Which of these steps are valid? Checking proposed lower bounds for the ¹P° energy of Sc¹⁷⁺

In Sc¹⁷⁺, N = 4 electrons move around a fixed nucleus of charge Z = 21. In atomic units their nonrelativistic Hamiltonian is H = Σ h_i + Σ 1/r_ij, with h = −½∇² − Z/r and the second sum over the 6 pairs. We bound E, the lowest energy with total spin S = 0, orbital angular momentum L = 1 and odd parity, in the continuum and not just in a basis set. H conserves those and the z components of S and L, so we fix them all. States and levels of H always mean those of this sector. Working is shown rounded, but the final bounds have been verified in interval arithmetic from the exact integrals. Bounds on E are rounded outwards, and other bounds may be too. Some working uses unrounded values, so its last digits may not match, and a number printed as zero may only be small.

Shells and pairs
The levels of h are −Z²/2n², which is −220.5 for the K shell (1s) and −55.125 for the L shell (2s and 2p). Call everything orthogonal to them external, or X. There h ≥ −Z²/18 = −24.50. The lowest occupation of the shells is K²L², with a one-electron energy of −(5/4)Z² = −551.25. Its only ¹P° term comes from the configuration 1s² 2s 2p. Call it Φ. Here are the hydrogenic pair states, with the mean number of pairs that Φ has in each.
pair | number | ⟨r₁₂⟩ | ⟨1/r₁₂⟩
1s² ¹S | 1 | 0.1042 | 13.12
1s2s ¹S | 1/2 | 0.2938 | 4.868
1s2s ³S | 3/2 | 0.2982 | 3.947
1s2p ¹P° | 1/2 | 0.2433 | 5.457
1s2p ³P° | 3/2 | 0.2563 | 4.740
2s2p ¹P° | 1 | 0.3203 | 4.020

The upper bound
Summed over the pairs, the repulsion is 13.12 + (1/2)·4.868 + (3/2)·3.947 + (1/2)·5.457 + (3/2)·4.740 + 4.020 = 35.34, so the hydrogenic state has the energy −515.91. With Z − q in place of Z in its orbitals, it has −(5/4)(Z² − q²) + 1.683(Z − q). That is least at q = 0.673, and gives E ≤ −516.47. Hydrogenic orbitals with the separate charges 20.7 for 1s, 19.7 for 2s and 19.1 for 2p, made orthogonal in order of n, give E ≤ −516.83.

A valid lower bound to start from
Bazley's inequality says that 1/r₁₂ ≥ Π(Π r₁₂ Π)⁻¹Π for any projector Π on pair states. For each pair we may choose Π according to where the other electrons are, since that commutes with everything that acts on the pair. Take Π to project on the KK, KL or LL pair states, whichever makes the number of K electrons 2. The resulting Hamiltonian conserves the occupation of the shells. With two K electrons, each pair within the K and L shells keeps a repulsion of 1/⟨r₁₂⟩. All other pairs keep nothing.

Φ keeps a repulsion of 9.600 + (1/2)·3.403 + (3/2)·3.354 + (1/2)·4.111 + (3/2)·3.902 + 3.122 = 27.36, which gives an energy of −523.89. Each other occupation that occurs in the sector has a floor under its energy.
occupation | one-electron energy ≥ | lowest term | repulsion kept | floor
K²LX | −520.62 | 1s² 2s ²S | 16.33 | −504.29
K²X² | −490.00 | 1s² ¹S | 9.60 | −480.40
Of the remaining occupations that symmetry doesn't rule out, KL³ has the lowest floor, −385.88.
So −523.89 ≤ E ≤ −516.83. Here, as exercises, are some proposals for other steps that a proof might take. We set them knowing the answers, and any of them may be wrong on purpose. An operator inequality has to hold in every state, so one test function can refute it, but only an argument can confirm it.

Proposal 1
Use the screened 2p orbitals of charge 19.1, with projector p, in place of the hydrogenic ones. For l = 1, bound the one-electron operator by h ≥ −55.22p − 40(1 − p).
Check: In the screened orbital itself ⟨h⟩ = −54.67, so no harm shows there. But h couples it to other orbitals. Its squared overlap with the true 2p is [4·19.1·21/40.1²]⁵ = 0.9888. In the true orbital the left side is −55.12, and the right side is −55.22·0.9888 − 40·0.0112 = −55.05. So the step is false. To find a valid coefficient, note that h + 40 has one negative level with l = 1, and that the next level of h is −24.50. So the mean of its inverse in the screened orbital is at most G = −0.9888/15.12 + 0.0112/15.50 = −0.06466. Since that is negative, h + 40 ≥ p/G. Any coefficient of p up to −40 + 1/G = −55.47 is therefore valid.

Proposal 2
Keep part of the repulsion in all the other pair states too. With ψ = 1s2p ³P°, V = 1/r₁₂ and Q = 1 − |ψ⟩⟨ψ|, use V ≥ 3.78|ψ⟩⟨ψ| + 0.2QVQ.
Check: Bazley's loss Δ = 4.740 − 1/0.2563 = 0.838 is a Schur complement: it is what the coupling QVψ costs when all of QVQ is there to resist it. With only 0.8 of QVQ left, the cost is Δ/0.8 = 1.05, and it is reached by f = [1 + c(r₁₂ − ⟨r₁₂⟩)]ψ with c = 1/(0.8⟨r₁₂⟩) = 4.88. So ψ can keep up to 3.693, and the step is false.

Proposal 3
Bound the repulsion from above by the kinetic energy, so as to control a term of the wrong sign. For singlet pairs such as 2s2p ¹P°, use 1/r₁₂ ≤ 0.048(−½∇₁² − ½∇₂²) + 5.7.
Check: In that state the two sides are 4.02 and 11.0. The pair's kinetic energy is that of its centre of mass, which can be as small as we like, plus −∇² in the relative position. A singlet's relative motion has even angular momentum, at least l = 0. So we need the lowest such level of the hydrogenic operator −0.048∇² − 1/r, which is −1/(4·0.048) = −5.21, to be at least −5.7. The step is valid.

Proposal 4
The same floors, taken over all terms, show that the ground-state energy of Sc¹⁸⁺ is at least −479.80. One more electron has h ≥ −220.5, and its repulsion is positive, so E ≥ −700.30.
Check: For each position of the last electron, the state is antisymmetric in the other three, so their bound applies. So the step is valid. But it forgets the Pauli principle between the last electron and the others, and puts it in the full K shell, which costs (3/8)Z² = 165.375.

Proposal 5
Suppose that an outer electron feels the screening potential 2.1/(r + 0.036). Make its levels exactly solvable, with 2.1/(r + 0.036) ≥ 1.7/r − 0.037/r².
Check: Multiplied by r²(r + 0.036), this says that 0.400r² − 0.0242r + 0.00133 ≥ 0. That needs 0.0242 to be at most 2√(0.400·0.00133) = 0.0462. So the step is valid. The last term lowers (l + ½)² by 0.074, to 2.18 for l = 1. So the 2p level is at least −(21 − 1.7)²/2(0.5 + √2.18)², or −47.8.

Proposal 6
Turn a pair term into a one-electron term. If there are n L electrons, the number of pairs among them is at least n − 1.
Check: There are n(n − 1)/2 pairs. In Φ that is 1, against 1. Completing the square for any real n would need the constant 1.5²/2 = 1.125. But n is a whole number, and n − n(n − 1)/2 is then at most 1, which it reaches at n = 1. So the step is valid.

Proposal 7
Give both ψ = 1s2s ³S and the excited pair ψ′ = 1s3s ³S some repulsion, with 1/r₁₂ ≥ 2.61|ψ⟩⟨ψ| + 1.2|ψ′⟩⟨ψ′|.
Check: The mean distances are 0.2982 and 0.6482, whose inverses are 3.35 and 1.54, so each term would be valid alone. But the two states have the same symmetry, and r₁₂ has an element of size 0.0846 between them. The sum is valid exactly if the 2 × 2 matrix of r₁₂ is at most diag(1/2.61, 1/1.2). The diagonal margins are 0.0850 and 0.185, and their geometric mean, 0.125, has to be at least that element. So the step is valid. The second coefficient could go up to 1.36.

Proposal 8
Raise the floor under external d electrons. Count the d orbitals χ with radial part r² exp(−4.9r) along with the K and L shells. Then every d orbital orthogonal to all of these has ⟨h⟩ ≥ −13.8.
Check: χ has the weight 0.801 in 3d, at −24.5, and 0.191 in 4d, at −13.8. The combination of those two that is orthogonal to χ has ⟨h⟩ = −(0.191·24.5 + 0.801·13.8)/0.992 = −15.8. So the step is false. In the other direction, an orbital orthogonal to χ has a weight of at most 1 − 0.801 in 3d, and the rest is at −13.8 or above. So ⟨h⟩ ≥ −16.0 is valid.